Proving the ground-state spin of a tetrahedral d³ complex as the hopping varies

The cluster has eight orbitals and nine electrons, with model parameters in eV:
- ion A: orbitals xz, yz, xy, z² and x²−y² at ε = −1.8, with xz, yz and xy raised by 2; U = 4, J = 0.8
- ligand L: orbitals xz, yz and xy at ε = 0; no interaction
Each atom has Σ εᵢnᵢ + U Σ nᵢ↑nᵢ↓, plus Kanamori's (U − 5J/2)nᵢnⱼ − 2J Sᵢ·Sⱼ + J(c†ᵢ↑c†ᵢ↓cⱼ↓cⱼ↑ + h.c.) for each pair of its orbitals. The hopping −t Σσ (c†ᵢσ cⱼσ + h.c.) has t = 1.2 for A(xz)–L(xz), A(yz)–L(yz) and A(xy)–L(xy). Ligand orbitals are named after the d orbitals whose symmetry they share.

Let H(λ) be this Hamiltonian with every hopping multiplied by λ. E(S) is the finite model's lowest energy with nine electrons and total spin S. Which spin is lowest at each point of 1.6 ≤ λ ≤ 2.4?

Lower bounds are rounded down, intervals where the spin is proved are rounded inwards, and those that contain a crossing outwards. Percentages come from the printed intervals.

Values on a grid prove nothing in between, but each E is a minimum of functions linear in λ, and so is concave. It therefore lies above the chord through any two lower bounds, between their points, and below the straight line ⟨H(λ)⟩ of any one trial state, whose slope is that state's hopping energy per unit λ. The lower bounds below come from verified Cholesky factorizations (the numbers of multiplets are 2352 for S = 1/2 and 1344 for S = 3/2; 14 s in all), and the lines from the lowest state at each point, rounded upwards.

λ | E(1/2) ≥ | line above E(1/2) | E(3/2) ≥ | line above E(3/2) | other spins ≥
1.6 | −0.8043 | 4.7329 − 3.4606λ | −1.1693 | 3.439 − 2.8801λ | 5.1731
2.1 | −2.6969 | 5.8751 − 4.0818λ | −2.7437 | 4.3841 − 3.3941λ | 4.3711
2.17 | −2.9853 | 6.034 − 4.1562λ | −2.9834 | 4.5158 − 3.4558λ | 4.2466
2.4 | −3.9678 | 6.5509 − 4.3827λ | −3.8003 | 4.9448 − 3.6437λ | 3.8190

The lines above E(3/2) from λ = 1.6 and 2.1 meet at λ ≈ 1.83872, at a height of −1.8567. The nearest rival chord, under E(1/2), is at −1.7079 there and clears both ends too, so S = 3/2 on that whole interval. Between λ = 2.1 and 2.17, the chord under E(1/2) minus the line 4.3841 − 3.3941λ above E(3/2) goes from 0.04661 to −0.004203, which gives S = 3/2 from 2.1 up to 2.164. Between λ = 2.4 and 2.17, the chord under E(3/2) minus the line 6.5509 − 4.3827λ above E(1/2) goes from 0.16728 to −0.023841, which gives S = 1/2 from 2.4 down to 2.199. The points were chosen one at a time, each near the middle of a long stretch that was still open. Using every interval's chords and the lines from its two ends, they decide this much:

point added | proved | share of the range left open
1.6 and 2.4 | S = 3/2 on (1.6, 1.939); S = 1/2 on (2.248, 2.4) | 39%
2.1 | S = 3/2 on (1.6, 2.155); S = 1/2 on (2.184, 2.4) | 3.6%
2.17 | S = 3/2 on (1.6, 2.1669); S = 1/2 on (2.1679, 2.4) | 0.13%

The quartet and the doublet cross somewhere in 2.1669 ≤ λ ≤ 2.1679. At λ = 2.17 their lines' slopes are −3.4558 and −4.1562, so raising λ favours the doublet.